A ladder of bounds on the lowest ¹A₁′, ³A₂″ and ¹A₂″ levels of He₂H₃⁵⁺ (trigonal bipyramid, R = 2.5 bohr)

Two electrons move in the continuum around fixed nuclei: He(1) and He(2) are the poles of a trigonal bipyramid with every edge R, and H(1), H(2) and H(3) go round its equator, where R = 2.5. In atomic units Ĥ = h₁ + h₂ + 1/r₁₂, with h = −∇²/2 − 2/r_He(1) − 2/r_He(2) − 1/r_H(1) − 1/r_H(2) − 1/r_H(3). Energies omit the nuclear repulsion, 3·1/2.5 + 6·2/2.5 + 4/4.082 ≈ 6.980. The point group is D3h, with He(1) at (0, 0, 2.04) and H(1) at (1.44, 0, 0) and the others placed by symmetry. In each of the sectors ¹A₁′ (totally symmetric), ³A₂″ (transforming like z) and ¹A₂″, the levels are E₀ ≤ E₁ ≤ …, with each multiplet counted once. Enclose E₀.

Bounds are rounded outwards (lower ones and ρ down, upper ones up). Percentage gaps come from the printed numbers.

The simplest bound unites the centres. With the hydrogen-like g_A = −∇²/2 − 7/r_A, h = (2/7)g_He(1) + (2/7)g_He(2) + (1/7)g_H(1) + (1/7)g_H(2) + (1/7)g_H(3), so dropping the repulsion and filling each g's shells gives at least −49 for singlets (1s²) and −30.625 for triplets (1s 2s). The states of h below −1.12 are counted by the eigenvalues above 1 of its Birman–Schwinger kernel. Expanding that in 1925 Sturmians, with a bound on the rest, shows that eigenvalue number 29 is at most 0.981, so there are only 28: 7×a₁′ + 4×a₂″ + 5×e′ + 3×e″ + a₂′. Gaussian orbitals |i⟩ approximate those, and 2×a₂″ + 2×e′ + e″ + 3×a₁′ more allow for correlation. Bounds on their residuals prove h ≥ Σ eᵢ|i⟩⟨i| − 1.12(1 − P), where P projects on all 39. These are the main ones used below, with their radius about the centre of charge, their mean inverse distance from each kind of centre (which shows where they sit) and their e:

orbital | √⟨r²⟩ | ⟨1/r_He(1)⟩ | ⟨1/r_H(1)⟩ | e
1a₁′ | 1.99 | 1.01 | 0.46 | −3.777
1a₂″ | 2.11 | 1.12 | 0.42 | −3.711
2a₁′ | 1.69 | 0.62 | 0.65 | −3.033
2a₂″ | 2.1 | 0.60 | 0.48 | −1.986
3a₁′ | 2.7 | 0.38 | 0.44 | −1.931

¹A₁′ has 10·11/2 (a₁′⊗a₁′) + 6·7/2 (a₂″⊗a₂″) + 7·8/2 (e′⊗e′) + 4·5/2 (e″⊗e″) + 1·2/2 (a₂′⊗a₂′) = 115 configurations. ³A₂″ has 10·6 (a₁′⊗a₂″) + 7·4 (e′⊗e″) = 88 configurations. ¹A₂″ has 10·6 (a₁′⊗a₂″) + 7·4 (e′⊗e″) = 88 configurations. Without repulsion a configuration has its bare energy, the sum of its e. A state with an electron outside P is only known to lie above −3.777 − 1.12 = −4.897, a ceiling on every bound from these orbitals. Bazley's projection restores part of the repulsion: by Cauchy–Schwarz, 1/r₁₂ is at least the operator that is (Q r₁₂ Q)⁻¹ on a set Q of configurations and 0 elsewhere, so that replacement lowers every level.

Alone in Q, a configuration is lifted by 1/⟨r₁₂⟩, which is less than its true ⟨1/r₁₂⟩, while the others stay at their bare energies. The lowest few are:

sector | configuration | bare | ⟨r₁₂⟩ | bare + 1/⟨r₁₂⟩ | ⟨1/r₁₂⟩
¹A₁′ | (1a₁′)² | −3.777 − 3.777 = −7.554 | 2.456 | −7.15 | 0.684
¹A₁′ | (1a₂″)² | −3.711 − 3.711 = −7.422 | 2.533 | −7.03 | 0.755
¹A₁′ | 1a₁′ 2a₁′ | −3.777 − 3.033 = −6.810 | 2.315 | −6.38 | 0.646
¹A₁′ | (2a₁′)² | −3.033 − 3.033 = −6.066 | 2.195 | −5.61 | 0.604
³A₂″ | 1a₁′ 1a₂″ | −3.777 − 3.711 = −7.488 | 3.773 | −7.22 | 0.282
³A₂″ | 1a₂″ 2a₁′ | −3.711 − 3.033 = −6.744 | 2.721 | −6.38 | 0.431
³A₂″ | 1a₁′ 2a₂″ | −3.777 − 1.986 = −5.763 | 2.683 | −5.39 | 0.467
³A₂″ | 1a₂″ 3a₁′ | −3.711 − 1.931 = −5.642 | 3.230 | −5.33 | 0.370
¹A₂″ | 1a₁′ 1a₂″ | −3.777 − 3.711 = −7.488 | 1.228 | −6.67 | 1.14
¹A₂″ | 1a₂″ 2a₁′ | −3.711 − 3.033 = −6.744 | 2.276 | −6.30 | 0.623
¹A₂″ | 1a₁′ 2a₂″ | −3.777 − 1.986 = −5.763 | 2.600 | −5.38 | 0.583
¹A₂″ | 1a₂″ 3a₁′ | −3.711 − 1.931 = −5.642 | 3.203 | −5.33 | 0.394

With Q made of all configurations of the lowest orbitals (46 s in all), each sector's first two levels are bounded as follows:

orbitals | size of Q in ¹A₁′ | E₀ ≥ | E₁ ≥ | size of Q in ³A₂″ | E₀ ≥ | E₁ ≥ | size of Q in ¹A₂″ | E₀ ≥ | E₁ ≥
1 | 1 | −7.422 | −7.147 | 0 | −7.488 | −6.744 | 0 | −7.488 | −6.744
2 | 2 | −7.229 | −6.810 | 1 | −7.223 | −6.744 | 1 | −6.744 | −6.674
3 | 4 | −7.225 | −6.675 | 2 | −7.218 | −6.359 | 2 | −6.683 | −6.200
5 | 5 | −7.225 | −6.672 | 2 | −7.218 | −6.359 | 2 | −6.683 | −6.200
8 | 8 | −7.224 | −6.668 | 5 | −7.217 | −6.342 | 5 | −6.675 | −6.173
12 | 16 | −7.221 | −6.655 | 11 | −7.215 | −6.338 | 11 | −6.664 | −6.170
18 | 32 | −7.221 | −6.650 | 19 | −7.215 | −6.336 | 19 | −6.658 | −6.159
28 | 60 | −7.221 | −6.647 | 43 | −7.214 | −6.334 | 43 | −6.655 | −6.153
34 | 83 | −7.220 | −6.633 | 64 | −7.213 | −6.330 | 64 | −6.640 | −6.139
39 | 115 | −7.219 | −6.622 | 88 | −7.213 | −6.329 | 88 | −6.628 | −6.118

For a normalized ψ of K symmetrized correlated Gaussians, λ = ⟨Ĥ⟩ is an upper bound and r = (Ĥ − λ)ψ is the residual. If λ < ρ ≤ E₁, then (Ĥ − E₀)(Ĥ − ρ) ≥ 0, which gives Temple's E₀ ≥ λ − ‖r‖²/(ρ − λ). Even with half its kinetic energy, h is certified to stay above −7.5. So with T the electrons' kinetic energy and any s > 0, Ĥ + c ≥ (T + s)/2 for c = 15 + s/2. Dividing the product by Ĥ + c discounts the residual's short wavelengths, and gives the weighted bound E₀ ≥ λ − μ(ρ + c)/(ρ − λ) for a certified μ ≥ 2⟨r|(T + s)⁻¹|r⟩. Both norms are rounded up far enough to cover the rounding of λ.

¹A₁′ has ρ = −6.622, s = 5 and c = 17.5:

K | λ | ‖r‖² | μ | Temple's bound | weighted bound | seconds
1 | −6.809 | 9.33 | 0.532 | −56.8 | −37.757 | 0.2
2 | −7.105 | 8.35 | 0.181 | −24.4 | −11.182 | 0.3
4 | −7.180 | 5.75 | 0.0555 | −17.5 | −8.262 | 0.7
8 | −7.2090 | 3.03 | 0.0117 | −12.38 | −7.4259 | 1.5
16 | −7.2143 | 1.77 | 0.00293 | −10.21 | −7.2682 | 3.6
32 | −7.21569 | 0.687 | 0.000339 | −8.38 | −7.22191 | 12
64 | −7.215838 | 0.239 | 3.47×10⁻⁵ | −7.619 | −7.216474 | 41

In the last row ρ − λ = 0.593838, so the weighted bound subtracts 3.47×10⁻⁵·10.878/0.593838 ≤ 0.000636.

³A₂″ has ρ = −6.329, s = 5 and c = 17.5:

K | λ | ‖r‖² | μ | Temple's bound | weighted bound | seconds
1 | −6.809 | 9.34 | 0.532 | −26.3 | −19.191 | 0.2
2 | −7.105 | 8.35 | 0.180 | −17.9 | −9.697 | 0.3
4 | −7.178 | 5.74 | 0.0528 | −13.94 | −7.873 | 0.6
8 | −7.2051 | 2.75 | 0.00858 | −10.35 | −7.3146 | 1.4
16 | −7.2093 | 1.10 | 0.00142 | −8.46 | −7.2274 | 3.5
32 | −7.20994 | 0.659 | 0.000196 | −7.959 | −7.21243 | 12
64 | −7.210019 | 0.197 | 1.32×10⁻⁵ | −7.434 | −7.210187 | 43

In the last row ρ − λ = 0.881019, so the weighted bound subtracts 1.32×10⁻⁵·11.171/0.881019 ≤ 0.000168.

¹A₂″ has ρ = −6.118, s = 5 and c = 17.5:

K | λ | ‖r‖² | μ | Temple's bound | weighted bound | seconds
1 | −6.218 | 5.49 | 0.437 | −61.2 | −55.958 | 0.2
2 | −6.455 | 5.17 | 0.163 | −21.8 | −11.961 | 0.3
4 | −6.530 | 3.73 | 0.0659 | −15.59 | −8.351 | 0.6
8 | −6.574 | 2.18 | 0.0316 | −11.36 | −7.363 | 1.3
16 | −6.588 | 1.83 | 0.00749 | −10.49 | −6.770 | 3.7
32 | −6.5922 | 0.639 | 0.00107 | −7.94 | −6.6179 | 12
64 | −6.59272 | 0.269 | 0.000110 | −7.160 | −6.59536 | 41

In the last row ρ − λ = 0.47472, so the weighted bound subtracts 0.000110·11.382/0.47472 ≤ 0.00264.

Here are the lower bounds together. In brackets is each one's gap to the best upper bound, relative to the ionization energy (the ion's ground energy, from a separate trial function, less this level's upper bound: −3.776 + 7.215 = 3.439 for ¹A₁′, −3.776 + 7.210 = 3.434 for ³A₂″, −3.776 + 6.592 = 2.816 for ¹A₂″).

method | ¹A₁′ | ³A₂″ | ¹A₂″
united centres | −49 (1215%) | −30.625 (682%) | −49 (1506%)
bare | −7.554 (9.8%) | −7.488 (8.1%) | −7.488 (32%)
Bazley, one configuration | −7.422 (6.0%) | −7.223 (0.38%) | −6.744 (5.4%)
Bazley, 39 orbitals | −7.219 (0.092%) | −7.213 (0.087%) | −6.628 (1.3%)
Temple | −7.619 (12%) | −7.434 (6.5%) | −7.160 (20%)
weighted | −7.216474 (0.018%) | −7.210187 (0.0049%) | −6.59536 (0.094%)
E₀ ∈ | [−7.216474, −7.215838] | [−7.210187, −7.210019] | [−6.59536, −6.59272]

³A₂″ − ¹A₁′ is in [0.005651, 0.006455], and the first row whose bound on ³A₂″ proves that order is "Bazley, 39 orbitals". ¹A₂″ − ¹A₁′ is in [0.620478, 0.623754], and the first row whose bound on ¹A₂″ proves that order is "Bazley, one configuration". Adding at least 6.979 for the centres puts ¹A₁′ above −0.238, at least 3.762 above separated ground-state He⁺ + He⁺ + H⁺ + H⁺ + H⁺ (−2 − 2 = −4). Adding at least 6.979 for the centres puts ³A₂″ above −0.232, at least 3.768 above separated ground-state He⁺ + He⁺ + H⁺ + H⁺ + H⁺. The lowest triplet is ³A₂″, as the same methods give ³A₁′ ≥ −6.384, ³E′ ≥ −6.035, ³E″ ≥ −5.972 and at least −4.901 in every other sector. The last trial functions have these means, which are not bounds (Σ runs over the electrons, and equivalent centres are averaged):

state | kinetic energy | r₁₂ | 1/r₁₂ | Σ1/r_He(1) | Σ1/r_H(1)
¹A₁′ | 3.688 | 3.83 | 0.278 | 2.149 | 0.862
³A₂″ | 3.760 | 3.88 | 0.271 | 2.170 | 0.854
¹A₂″ | 2.622 | 2.02 | 0.654 | 1.705 | 1.016